Envelope bounds from Coulomb and oscillator tangents

(a) A particle in three dimensions has H = −∇² + V with V = r/2 + √(r² + 4) (ħ²/2m = 1). E(n, ℓ) is the level with n radial nodes and angular momentum ℓ. Enclose E(0, 8), E(1, 2) and E(2, 1).
(b) As in (a), with V = r/2 + 2√(r² + 4).
(c) As in (a), with V = r/2 + 8√(r² + 4).

Bounds are rounded outwards (lower ones down, upper ones up). Percentage gaps come from the rounded numbers as printed.

(a) Here V′ = 1/2 + r/√(r² + 4), and
  (r²V′)′ = r + 2r²(r² + 6)/(r² + 4)^(3/2) ≥ 0
  (V′/r)′ = −1/(2r²) − r/(r² + 4)^(3/2) ≤ 0
So V is convex in −1/r and concave in r². It lies above each tangent A − Z/r, with levels A − Z²/(2n + 2ℓ + 2)², and below each tangent B + ω²r², with levels B + ω(4n + 2ℓ + 3).

E(0, 8). The best Coulomb contact solves r³V′ = 162, near r = 4.85. At r = 19/4, Z = r²V′ = 361/32 + 6859√17/1360 and A = V + rV′ = 19/4 + 393√17/170, so E ≥ 19/4 + 393√17/170 − (361/576 + 6859√17/24480)² > 11.10. For the oscillator r³V′ = 361/2 near 5.02. At r = 5, ω² = V′/(2r) = 1/20 + √29/58 and B = V − rV′/2 = 5/4 + 33√29/58, so E ≤ 5/4 + 33√29/58 + 19√(1/20 + √29/58) < 11.50.

E(1, 2). The best Coulomb contact solves r³V′ = 32, near r = 2.89. At r = 3, Z = r²V′ = 9/2 + 27√13/13 and A = V + rV′ = 3 + 22√13/13, so E ≥ 3 + 22√13/13 − (9/16 + 27√13/104)² > 6.85. For the oscillator r³V′ = 121/2 near 3.53. At r = 7/2, ω² = V′/(2r) = 1/14 + √65/65 and B = V − rV′/2 = 7/8 + 81√65/260, so E ≤ 7/8 + 81√65/260 + 11√(1/14 + √65/65) < 8.25.

E(2, 1). The best Coulomb contact solves r³V′ = 32, near r = 2.89. At r = 3, Z = r²V′ = 9/2 + 27√13/13 and A = V + rV′ = 3 + 22√13/13, so E ≥ 3 + 22√13/13 − (9/16 + 27√13/104)² > 6.85. For the oscillator r³V′ = 169/2 near 3.93. At r = 4, ω² = V′/(2r) = 1/16 + √5/20 and B = V − rV′/2 = 1 + 6√5/5, so E ≤ 1 + 6√5/5 + 13√(1/16 + √5/20) < 9.12.

The bounds, and their gap as a share of the state's kinetic energy, are
level | lower | upper | numerical (uncertified) | kinetic energy (uncertified) | gap
E(0, 8) | 11.10 | 11.50 | 11.405 | 3.55 | 11%
E(1, 2) | 6.85 | 8.25 | 7.999 | 2.31 | 61%
E(2, 1) | 6.85 | 9.12 | 8.744 | 2.57 | 88%

(b) Here V′ = 1/2 + 2r/√(r² + 4), and
  (r²V′)′ = r + 4r²(r² + 6)/(r² + 4)^(3/2) ≥ 0
  (V′/r)′ = −1/(2r²) − 2r/(r² + 4)^(3/2) ≤ 0
So V is convex in −1/r and concave in r².

E(0, 8). The best Coulomb contact solves r³V′ = 162, near r = 4.13. At r = 21/5, Z = r²V′ = 441/50 + 18522√541/13525 and A = V + rV′ = 21/5 + 1964√541/2705, so E ≥ 21/5 + 1964√541/2705 − (49/100 + 1029√541/13525)² > 15.98. For the oscillator r³V′ = 361/2 near 4.27. At r = 13/3, ω² = V′/(2r) = 3/52 + 3√205/205 and B = V − rV′/2 = 13/12 + 241√205/615, so E ≤ 13/12 + 241√205/615 + 19√(3/52 + 3√205/205) < 16.52.

E(1, 2). The best Coulomb contact solves r³V′ = 32, near r = 2.49. At r = 5/2, Z = r²V′ = 25/8 + 125√41/82 and A = V + rV′ = 5/2 + 66√41/41, so E ≥ 5/2 + 66√41/41 − (25/64 + 125√41/656)² > 10.21. For the oscillator r³V′ = 121/2 near 3.03. At r = 3, ω² = V′/(2r) = 1/12 + √13/13 and B = V − rV′/2 = 3/4 + 17√13/13, so E ≤ 3/4 + 17√13/13 + 11√(1/12 + √13/13) < 12.08.

E(2, 1). The best Coulomb contact solves r³V′ = 32, near r = 2.49. At r = 5/2, Z = r²V′ = 25/8 + 125√41/82 and A = V + rV′ = 5/2 + 66√41/41, so E ≥ 5/2 + 66√41/41 − (25/64 + 125√41/656)² > 10.21. For the oscillator r³V′ = 169/2 near 3.36. At r = 7/2, ω² = V′/(2r) = 1/14 + 2√65/65 and B = V − rV′/2 = 7/8 + 81√65/130, so E ≤ 7/8 + 81√65/130 + 13√(1/14 + 2√65/65) < 13.25.

The bounds, and their gap as a share of the state's kinetic energy, are
level | lower | upper | numerical (uncertified) | kinetic energy (uncertified) | gap
E(0, 8) | 15.98 | 16.52 | 16.399 | 4.89 | 11%
E(1, 2) | 10.21 | 12.08 | 11.772 | 3.13 | 60%
E(2, 1) | 10.21 | 13.25 | 12.803 | 3.51 | 87%

(c) Here V′ = 1/2 + 8r/√(r² + 4), and
  (r²V′)′ = r + 16r²(r² + 6)/(r² + 4)^(3/2) ≥ 0
  (V′/r)′ = −1/(2r²) − 8r/(r² + 4)^(3/2) ≤ 0
So V is convex in −1/r and concave in r².

E(0, 8). The best Coulomb contact solves r³V′ = 162, near r = 2.84. At r = 14/5, Z = r²V′ = 98/25 + 5488√74/925 and A = V + rV′ = 14/5 + 984√74/185, so E ≥ 14/5 + 984√74/185 − (49/225 + 2744√74/8325)² > 39.23. For the oscillator r³V′ = 361/2 near 2.94. At r = 3, ω² = V′/(2r) = 1/12 + 4√13/13 and B = V − rV′/2 = 3/4 + 68√13/13, so E ≤ 3/4 + 68√13/13 + 19√(1/12 + 4√13/13) < 40.37.

E(1, 2). The best Coulomb contact solves r³V′ = 32, near r = 1.77. At r = 5/3, Z = r²V′ = 25/18 + 1000√61/549 and A = V + rV′ = 5/3 + 688√61/183, so E ≥ 5/3 + 688√61/183 − (25/144 + 125√61/549)² > 27.21. For the oscillator r³V′ = 121/2 near 2.12. At r = 2, ω² = V′/(2r) = 1/8 + √2 and B = V − rV′/2 = 1/2 + 12√2, so E ≤ 1/2 + 12√2 + 11√(1/8 + √2) < 31.12.

E(2, 1). The best Coulomb contact solves r³V′ = 32, near r = 1.77. At r = 5/3, Z = r²V′ = 25/18 + 1000√61/549 and A = V + rV′ = 5/3 + 688√61/183, so E ≥ 5/3 + 688√61/183 − (25/144 + 125√61/549)² > 27.21. For the oscillator r³V′ = 169/2 near 2.34. At r = 5/2, ω² = V′/(2r) = 1/10 + 8√41/41 and B = V − rV′/2 = 5/8 + 114√41/41, so E ≤ 5/8 + 114√41/41 + 13√(1/10 + 8√41/41) < 33.54.

The bounds, and their gap as a share of the state's kinetic energy, are
level | lower | upper | numerical (uncertified) | kinetic energy (uncertified) | gap
E(0, 8) | 39.23 | 40.37 | 40.158 | 10.3 | 11%
E(1, 2) | 27.21 | 31.12 | 30.682 | 6.43 | 61%
E(2, 1) | 27.21 | 33.54 | 32.872 | 7.30 | 87%